Barta's bound for the XXZ model on a 20-site fragment of the honeycomb lattice

For 20 spins 1/2, H = Σ (SᵢˣSⱼˣ + SᵢʸSⱼʸ + 2 SᵢᶻSⱼᶻ) over 23 bonds: 1–2, 1–4, 2–5, 3–4, 3–8, 4–9, 5–6, 5–10, 6–11, 7–8, 8–13, 9–10, 9–14, 10–15, 11–12, 11–16, 13–14, 13–17, 14–18, 15–16, 15–19, 16–20, 18–19. Bound the lowest energy E with total Sᶻ = 0, and the step from E to the lowest energy with Sᶻ = 1.

Bounds are rounded outwards (lower ones down, upper ones up) unless marked “about”, and the stars' minima are rounded down. Errors and the step's range come from the printed bounds.

Rotating the sublattice {1,3,5,7,9,11,13,15,18,20} by π about z (Marshall) makes every exchange element −1/2, so E ≥ min Hψ/ψ for any ψ > 0 on the 184,756 configurations with 10 spins down. If a counts antiparallel bonds, ψ = 1 has Hψ/ψ = 11.5 − 1.5a. As a is at most 23 and averages 23×2×10×10/(20×19) = 230/19, −23 ≤ E ≤ −6.657.

Take ψ = tᵃ with t = 1.55. Exchanging an antiparallel bond's spins adds −½t^(the change in a) to the diagonal energy. The worst configuration at each a:
a | configurations | down spins of the worst | Hψ/ψ
23 | 2 | {2,4,6,8,10,12,14,16,17,19} | −11.5 − ½(6t⁻² + 8t⁻³ + 9t⁻⁴) ≥ −14.603
21 | 24 | {1,3,5,7,9,11,13,15,16,18} | −9.5 − ½(t² + 1 + 2t⁻¹ + 5t⁻² + 6t⁻³ + 6t⁻⁴) ≥ −14.213
20 | 100 | {2,4,5,8,10,12,14,16,17,19} | −8.5 − ½(t³ + 2 + 7t⁻² + 5t⁻³ + 5t⁻⁴) ≥ −13.924
19 | 370 | {2,4,6,8,9,12,14,16,17,19} | −7.5 − ½(t⁴ + 6t⁻¹ + 8t⁻² + 2t⁻³ + 2t⁻⁴) ≥ −14.429
18 | 1226 | {1,3,6,7,9,11,13,15,16,18} | −6.5 − ½(t³ + 2t² + 2 + t⁻¹ + 4t⁻² + 4t⁻³ + 4t⁻⁴) ≥ −13.804
17 | 3524 | {2,4,6,8,9,11,14,16,17,19} | −5.5 − ½(t⁴ + t² + t + 2 + 5t⁻¹ + 5t⁻² + t⁻³ + t⁻⁴) ≥ −14.237
16 | 8076 | {2,3,5,6,8,12,14,16,17,19} | −4.5 − ½(t⁴ + t³ + t² + 2 + 2t⁻¹ + 6t⁻² + t⁻³ + 2t⁻⁴) ≥ −13.651
15 | 14,952 | {1,4,6,7,9,10,12,16,17,19} | −3.5 − ½(t⁴ + t³ + 3t² + 2 + t⁻¹ + 3t⁻² + 2t⁻³ + 2t⁻⁴) ≥ −14.241
14 | 22,686 | {1,3,4,6,7,11,13,15,16,18} | −2.5 − ½(t⁴ + t³ + 4t² + 3t⁻¹ + 4t⁻² + t⁻⁴) ≥ −13.940
13 | 29,500 | {1,4,6,7,9,11,14,16,17,19} | −1.5 − ½(t⁴ + 2t³ + 3t² + 4 + 2t⁻¹ + t⁻²) ≥ −14.567
12 | 30,388 | {2,3,5,6,8,12,13,14,16,18} | −0.5 − ½(2t⁴ + t³ + 4t² + 1 + t⁻¹ + 2t⁻² + t⁻⁴) ≥ −14.265
11 | 27,528 | {1,4,6,7,9,11,14,16,17,18} | 0.5 − ½(t⁴ + 2t³ + 6t² + 2) ≥ −14.318
10 | 21,854 | {2,3,5,6,8,11,13,14,16,18} | 1.5 − ½(2t⁴ + t³ + 6t² + 1) ≥ −13.842
9 | 13,644 | {2,3,5,8,10,12,13,15,17,19} | 2.5 − ½(3t⁴ + 2t³ + 4t²) ≥ −14.687
8 | 6836 | {1,4,6,7,9,11,12,14,18,19} | 3.5 − ½(3t⁴ + 3t³ + 2t²) ≥ −13.147
7 | 2902 | {5…14} | 4.5 − ½(3t⁴ + 3t³ + t²) ≥ −10.946
6 | 890 | {3…12} | 5.5 − ½(4t⁴ + 2t³) ≥ −9.768
5 | 212 | {1,2,5,6,7,8,11,12,13,17} | 6.5 − ½(3t⁴ + 2t³) ≥ −5.882
4 | 36 | {1…8,11,12} | 7.5 − ½(4t⁴) ≥ −4.045
3 | 6 | {1,2,3,4,7,8,9,13,14,17} | 8.5 − ½(t⁴ + 2t³) ≥ 1.890
So E ≥ −14.687. Raising t worsens the row a = 9, and lowering it a = 23. Numerically, those values of a hold <0.001% and 48% of the true state's weight.

For comparison, a star of d bonds with Sᶻ = m has its lowest level at −Δ/4 − ½√((d+1)²/4 + (Δ² − 1)m²) if |m| ≤ (d − 1)/2, where Δ = 2 is the zz coupling. Its polarized states, at Δd/4, lie higher. H is the sum of the stars of 1, 2 and 3 bonds around {1,3,5,7,9,11,13,15,18,20}, with the minima −0.5 − 2/4, −0.5 − ½√(1.5² + 3×0.5²) and −0.5 − ½√(2² + 3×1²), so E ≥ −2×1 − 3×1.367 − 5×1.823 = −15.216.

The eigenvector certifies −13.40905 ≤ E ≤ −13.40904. Barta's and Rayleigh's bounds, each optimized, with parameters counted after symmetry and errors relative to that upper end:
  tᵃ (1 parameter, 0.4 s): −14.615 (9.0%) and −12.450 (7.2%)
  a factor per bond (13 parameters, 0.8 s): −14.385 (7.3%) and −12.718 (5.2%)
  + pairs at distance 2 (31 parameters, 2 s): −13.990 (4.3%) and −12.883 (3.9%)
  + all pairs (90 parameters, 17 s): −13.669 (1.9%) and −13.305 (0.78%)
Rayleigh's best t is about 2.329, and at its unrounded value Barta's bound is about −66.0.

With 9 spins down, such functions give [−13.073, −12.463]. So by them alone the step lies between −13.073 + 13.305 = 0.232 and −12.463 + 13.669 = 1.206. That sector's eigenvector certifies [−12.58132, −12.58131], and the two eigenvectors narrow the difference to [0.82772, 0.82774].